Entropy of a three-state model with anisotropic exclusions on the square lattice

Each site of the infinite square lattice is in one of the states a, b, c. Neighbours along x may not form the pairs bb, bc or cc, and neighbours along y may not form the pair cc, in either order. All allowed configurations have weight 1. Bound κ = lim Z^(1/N), where Z sums these weights on a rectangle of N sites with free boundaries. The entropy per site is ln κ.

Bounds are rounded outwards (lower ones down, upper ones up), and the gaps between them come from the printed numbers.

Let λₙ and μₙ be the growth factors of Z per row on an open strip and on a cylinder, with rows of n sites along y. Building Z column by column instead uses a matrix S that is symmetric, because the weights are mirror symmetric. Rayleigh's principle for S, with half of a strip as trial vector, gives κ^(n−m) ≥ λₙ/λₘ for odd m < n, and tr Sⁿ gives κⁿ ≤ μₙ for even n (Calkin–Wilf).

Each growth factor is the top eigenvalue of a transfer matrix T. Rows equivalent under spatial symmetry form one class, as do those joined by a slash, which continue alike. Entry (i, j) sums the weights of all rows of class j that can follow one of class i. Rows that are forbidden, or that nothing can follow, are left out.

Strip of 1, on a, b, c: T = [1 1 1; 1 0 0; 1 0 0], so λ₁ = 2.
Strip of 2, on aa, ab/ac, bb/bc: T = [1 4 3; 1 2 0; 1 0 0] has the characteristic factor x³ − 3x² − 5x + 6, so λ₂ ≈ 3.8890. Closing it changes nothing, so μ₂ = λ₂.
Strip of 3, on aaa, aab/aac, aba/aca, abb/abc/acb, bab/bac/cac, bbb/bbc/bcb/cbc: T = [1 4 2 6 4 5; 1 2 2 3 0 0; 1 4 0 0 4 0; 1 2 0 0 0 0; 1 0 2 0 0 0; 1 0 0 0 0 0] maps (15, 8, 8, 4, 4, 2) to (113, 59, 63, 31, 31, 15), so 59/8 ≤ λ₃ ≤ 63/8. Numerically, λ₃ ≈ 7.5845.
Cylinder of 3, on aaa, aab/aac, abb/abc, bbb/bbc: T = [1 6 9 4; 1 4 3 0; 1 2 0 0; 1 0 0 0] maps (7, 4, 2, 1) to (53, 29, 15, 7), so 7 ≤ μ₃ ≤ 53/7. Numerically, μ₃ ≈ 7.3815.
Strip of 4, on aaaa, aaab/aaac, aaba/aaca, aabb/aabc/aacb, abab/abac/acab/acac, abba/abca, abbb/abbc/abcb/acbb/acbc, baab/baac/caac, babb/babc/bacb/bbac/bcac/cabc, bbbb/bbbc/bbcb/bcbc/cbbc: T = [1 4 4 6 8 3 10 4 12 8; 1 2 4 3 4 3 5 0 0 0; 1 4 2 3 4 0 0 4 6 0; 1 2 2 3 0 0 0 0 0 0; 1 2 2 0 4 0 0 0 0 0; 1 4 0 0 0 0 0 4 0 0; 1 2 0 0 0 0 0 0 0 0; 1 0 4 0 0 3 0 0 0 0; 1 0 2 0 0 0 0 0 0 0; 1 0 0 0 0 0 0 0 0 0] maps (296, 155, 162, 79, 86, 84, 41, 81, 42, 20) to (4376, 2292, 2397, 1167, 1274, 1240, 606, 1196, 620, 296), so 1240/84 ≤ λ₄ ≤ 1274/86. Numerically, λ₄ ≈ 14.787.
Cylinder of 4, on aaaa, aaab/aaac, aabb/aabc, abab/abac/acac, abbb/abbc/abcb/acbc, bbbb/bbbc/bcbc: T = [1 8 12 8 20 7; 1 6 6 4 5 0; 1 4 3 0 0 0; 1 4 0 4 0 0; 1 2 0 0 0 0; 1 0 0 0 0 0] maps (188, 102, 52, 57, 27, 13) to (2715, 1475, 752, 824, 392, 188), so 2715/188 ≤ μ₄ ≤ 392/27. Numerically, μ₄ ≈ 14.461.

Each eigenvalue lies between a Rayleigh quotient and the largest ratio (Tv)ᵢ/vᵢ of a positive vector (Collatz–Wielandt), and what follows uses those enclosures unrounded, or the exact values. The table takes the best m, and gives the least gap so far in ln κ over the entropy, Δ ≈ 0.668 per site.
n | m | κ ≥ | κ ≤ | gap/Δ | time
2 | 1 | 1.9444 | 1.9721 | 2.1% | <0.01 s
3 | 1 | 1.9473 | – | 1.9% | <0.01 s
4 | 3 | 1.94964 | 1.95008 | 0.034% | <0.01 s
5 | 3 | 1.94967 | – | 0.031% | <0.01 s
6 | 5 | 1.949704 | 1.949716 | 0.00092% | <0.01 s
7 | 5 | 1.949704 | – | 0.00092% | <0.01 s
8 | 7 | 1.94970524 | 1.94970562 | 2.9×10⁻⁵% | 0.07 s
9 | 7 | 1.94970525 | – | 2.8×10⁻⁵% | 0.06 s
10 | 9 | 1.949705255 | 1.949705270 | 1.2×10⁻⁶% | 0.6 s

Parity matters here: λ₃/λ₂ = 1.95026 exceeds κ and μ₃^(1/3) = 1.9471 is below κ. The trial vector may also weight the states a, b, c along each side of the strip: (6, 6, 5) lifts √(λ₃/λ₁) from 1.947371 to 1.949645, and (10, 11, 9) lifts λ₄/λ₃ from 1.94964529 to 1.94970503. Strips and cylinders with rows along x give 1.9479 ≤ κ ≤ 1.9505 up to n = 8.

Altogether 0.6676782098 ≤ ln κ ≤ 0.6676782176. With activities exp(∓0.0002) for state a, μ₁₀ gives κ ≤ 1.949441085 and κ ≤ 1.949969497. By convexity, with κ ≥ 1.949705255, its share ρ of the sites obeys 0.677507 ≤ ρ ≤ 0.677601.